Bounds along a uniform stretch of He₂H₃⁵⁺ (trigonal bipyramid)

Two electrons move in the continuum around fixed nuclei: He(1) and He(2) are the poles of a trigonal bipyramid with every edge R, and H(1), H(2) and H(3) go round its equator. In atomic units Ĥ = h₁ + h₂ + 1/r₁₂ + 17.4494…/R, with h = −∇²/2 − 2/r_He(1) − 2/r_He(2) − 1/r_H(1) − 1/r_H(2) − 1/r_H(3), and the last term of Ĥ is the Coulomb energy among the centres. A third electron is also added, with its own h and repulsions. The point group is D3h, with He(1) at (0, 0, 0.82)R and H(1) at (0.58, 0, 0)R and the others placed by symmetry. Enclose the lowest singlet, triplet, doublet and quartet at R = 1, 1.5 and 2.5, and the two-electron levels between those sizes.

Bounds are rounded outwards (lower ones down, upper ones up), with a²L rounded down and the tangents' coefficients up. Gaps come from the printed numbers.

Certified lower bounds on the lowest few levels of h are:

R | 1a₁′ | 1a₂″ | 2a₁′ | 1e′
1 | −7.133 | −5.601 | −3.532 | −4.240
1.5 | −5.331 | −4.726 | −3.560 | −3.530
2.5 | −3.777 | −3.711 | −3.033 | −2.653

The electrons' repulsion is positive, so filling those levels gives a lower bound, called bare. Bazley's bound restores part of the repulsion, by the Cauchy–Schwarz inequality 1/r₁₂ ≥ (Q r₁₂ Q)⁻¹ on a set Q of orbital pairs. Correlated Gaussians give the upper bound. If that lies below Bazley's bound ρ on the next level of the same symmetry (or a later one, if several are treated together), their residual, weighted by the inverse kinetic energy, gives a third lower bound (Temple and Lehmann). The lowest singlet has no node and so is totally symmetric, while for other spins the lower bounds are taken over every symmetry and Gaussians are tried in the likeliest. The leading configurations' weights are uncertified. These first tables omit the Coulomb energy among the centres, and give in brackets the gap to the upper bound as a share of the trial function's mean electron repulsion W.

R | lowest singlet found | W | bare | Bazley | ρ | best enclosure
1 | ¹A₁′ (1a₁′)² 98% | 1.073 | −14.266 | −13.168 (5.1%) | −10.305 | [−13.113871, −13.113613] (0.024%)
1.5 | ¹A₁′ (1a₁′)² 94%, (1a₂″)² 4% | 0.706 | −10.662 | −9.893 (4.1%) | −8.721 | [−9.864047, −9.863937] (0.016%)
2.5 | ¹A₁′ (1a₁′)² 59%, (1a₂″)² 40% | 0.278 | −7.554 | −7.219 (1.1%) | −6.622 | [−7.216474, −7.215838] (0.23%)

R | lowest triplet found | W | bare | Bazley | ρ | best enclosure
1 | ³A₂″ 1a₁′ 1a₂″ over 99% | 0.740 | −12.734 | −11.985 (1.7%) | −9.055 | [−11.972901, −11.972730] (0.023%)
1.5 | ³A₂″ 1a₁′ 1a₂″ 99% | 0.515 | −10.057 | −9.534 (2.2%) | −7.743 | [−9.5227607, −9.5227368] (0.0046%)
2.5 | ³A₂″ 1a₁′ 1a₂″ 99% | 0.271 | −7.488 | −7.213 (1.1%) | −6.329 | [−7.210187, −7.210019] (0.062%)

R | lowest doublet found | W | bare | Bazley | ρ | best enclosure
1 | ²A₂″ | 2.755 | −19.867 | −17.051 (4.0%) | −14.617 | [−16.9568, −16.9421] (0.53%)
1.5 | ²A₂″ | 2.017 | −15.388 | −13.327 (4.6%) | −11.608 | [−13.2553, −13.2333] (1.1%)
2.5 | ²A₂″ | 1.334 | −11.265 | −9.819 (3.7%) | −9.172 | [−9.819, −9.7691] (3.7%)

R | lowest quartet found | W | bare | Bazley | ρ | best enclosure
1 | ⁴E″ | 2.170 | −16.974 | −14.748 (2.2%) | −13.344 | [−14.7245, −14.6993] (1.2%)
1.5 | ⁴A₂″ | 1.680 | −13.617 | −11.934 (3.3%) | −11.135 | [−11.9038, −11.8793] (1.5%)
2.5 | ⁴A₂″ | 1.111 | −10.521 | −9.397 (1.2%) | −8.455 | [−9.39201, −9.38334] (0.78%)

The other symmetries are above −14.127 at R = 1 and above −9.070 at 2.5, so ⁴E″ and ⁴A₂″ cross between those sizes.

R | triplet − singlet with Bazley's bounds | with the best
1 | [1.128613, 1.195270] | [1.140712, 1.141141]
1.5 | [0.329937, 0.3702632] | [0.3411763, 0.3413102]
2.5 | [0.002838, 0.008981] | [0.005651, 0.006455]

Scaling lengths by R turns R²Ĥ into a kinetic energy plus R times a fixed potential, so for the total energy R²E is concave. At each size a, adding the centres' unrounded energy gives totals L ≤ E ≤ U. Chords of a²L bound R²E from below, and the trial function, of kinetic energy T, gives the tangent a²T + a(U − T)R from above. U is raised by 0.0001, which covers the rounding of T for R ≥ a/2.

a | singlet [L, U] | T | a²L | tangent | halfway to the next size
1 | [4.3356, 4.3360] | 4.0293 | 4.3356 | 4.0293 + 0.3067R | E(1.25) ∈ [2.66, 2.83]
1.5 | [1.7689, 1.7692] | 2.9815 | 3.9800 | 6.7084 − 1.8184R | E(2) ∈ [0.31, 0.77]
2.5 | [−0.2367, −0.2359] | 3.6881 | −1.4794 | 23.0507 − 9.8100R | —

a | triplet [L, U] | T | a²L | tangent | halfway to the next size
1 | [5.4765, 5.4769] | 5.5021 | 5.4765 | 5.5021 − 0.0252R | E(1.25) ∈ [3.27, 3.50]
1.5 | [2.1102, 2.1104] | 4.0187 | 4.7479 | 9.0421 − 2.8624R | E(2) ∈ [0.41, 0.83]
2.5 | [−0.2304, −0.2301] | 3.7604 | −1.4400 | 23.5025 − 9.9762R | —